Ground-state positivity for an Ising–XXZ model on an open chain of five sites

Each site has a spin ½ with Pauli matrices X, Y, Z, and a string is a product of these. Without a trial state, bound ⟨O⟩ from below in every ground state, for
  (a) H = 3Z₁Z₂ + 2Z₂Z₃ + Z₃Z₄ + 2Z₄Z₅ + 3X₃X₄ + 3Y₃Y₄ + X₁X₂ + Y₁Y₂
    O = −Y₁Y₂
  (b) H = −3Z₁Z₂ + Z₂Z₃ + Z₃Z₄ − 3Z₄Z₅ + 2X₂X₃ + 2Y₂Y₃ + 2X₄X₅ + 2Y₄Y₅
    O = −Y₂Y₃

Lower bounds are rounded down. Percentages come from the rounded numbers as printed.

(a) No operator A can lower a ground state's energy E₀, so ⟨A†[H, A]⟩ = ⟨A†(H − E₀)A⟩ ≥ 0. Write Re for the Hermitian part. Squares have nonnegative means in any state. Take
  A₁ = X₁ − iY₁Z₂
    [H, A₁] = 6iY₁Z₂ − 6X₁ + 2X₂ − 2iZ₁Y₂
    Re(A₁†[H, A₁]) = −12 − 12Z₁Z₂ + 4X₁X₂ − 4Y₁Y₂
  A₂ = 3Z₂ + 2iX₁Y₂
    [H, A₂] = 4Z₁ + 6iY₁X₂ + 8X₁X₂Z₃ − 6iX₁Y₂ − 4Z₂
    Re(A₂†[H, A₂]) = −24 + 24Z₁Z₂ − 26Y₁Y₂ − 16Z₂Z₃ − 26X₁X₂
  A₃ = 5 + 4Y₁Y₂ + 4Z₂Z₃
    A₃² = 57 + 40Y₁Y₂ + 40Z₂Z₃
Let W = 65Re(A₁†[H, A₁]) + 10Re(A₂†[H, A₂]) + 4A₃², and compare it with O term by term:
operator | coefficient in W | in 360·O
Y₁Y₂ | 65·(−4) + 10·(−26) + 4·40 = −360 | −360
Z₁Z₂ | 65·(−12) + 10·24 = −540 | 0
X₁X₂ | 65·4 + 10·(−26) = 0 | 0
Z₂Z₃ | 10·(−16) + 4·40 = 0 | 0
1 | 65·(−12) + 10·(−24) + 4·57 = −792 | 0
So 360·O = W + 792 + 540Z₁Z₂. As ⟨W⟩ ≥ 0 and no string's mean exceeds 1 in size, ⟨O⟩ ≥ (792 − 540)/360 = 7/10 = 0.7.

Numerically (uncertified) the least mean is 0.930, of which the bound proves 75%.

(b) Take
  A₁ = 4X₂ + 6iZ₂Y₃ − 3iY₂Z₃ − 5X₃
    [H, A₁] = −24iZ₁Y₂ + 18Z₁X₂Z₃ + 28iY₂Z₃ + 24X₃ − 30X₂ − 26iZ₂Y₃ + 12Z₂X₃Z₄ − 10iY₃Z₄
    Re(A₁†[H, A₁]) = −480 + 150Z₁Z₂ + 144Z₁Z₃ − 476Z₂Z₃ + 492X₂X₃ − 496Y₂Y₃ − 122Z₃Z₄ − 120Z₂Z₄
  A₂ = 2X₂Y₃ − 5iZ₃ − 2Y₂X₃
    [H, A₂] = −12iZ₁Y₂Y₃ − 12iZ₁X₂X₃ + 20Y₂X₃ − 16iZ₂ − 20X₂Y₃ − 4iX₂X₃Z₄ − 4iY₂Y₃Z₄ + 16iZ₃
    Re(A₂†[H, A₂]) = −160 + 48Z₁Z₂ − 48Z₁Z₃ + 160Z₂Z₃ − 164Y₂Y₃ − 16Z₃Z₄ + 16Z₂Z₄ − 164X₂X₃
  A₃ = 9X₂ + 5iZ₂Y₃ + 5iZ₁Y₂ + 3X₂Z₃Z₄
    A₃†A₃ = 140 + 90Y₂Y₃ − 90Z₁Z₂ + 54Z₃Z₄ − 30Z₁Z₂Z₃Z₄
Let W = Re(A₁†[H, A₁]) + 3Re(A₂†[H, A₂]) + 3A₃†A₃:
operator | in W | in 718·O
Y₂Y₃ | −496 + 3·(−164) + 3·90 = −718 | −718
Z₁Z₂ | 150 + 3·48 + 3·(−90) = 24 | 0
Z₁Z₃ | 144 + 3·(−48) = 0 | 0
Z₂Z₃ | −476 + 3·160 = 4 | 0
X₂X₃ | 492 + 3·(−164) = 0 | 0
Z₃Z₄ | −122 + 3·(−16) + 3·54 = −8 | 0
Z₂Z₄ | −120 + 3·16 = −72 | 0
Z₁Z₂Z₃Z₄ | 3·(−30) = −90 | 0
1 | −480 + 3·(−160) + 3·140 = −540 | 0
So 718·O = W + 540 − 24Z₁Z₂ − 4Z₂Z₃ + 8Z₃Z₄ + 72Z₂Z₄ + 90Z₁Z₂Z₃Z₄. Thus ⟨O⟩ ≥ (540 − 24 − 4 − 8 − 72 − 90)/718 = 171/359 ≥ 0.4763.

Numerically the least mean is 0.707, of which the bound proves 67%.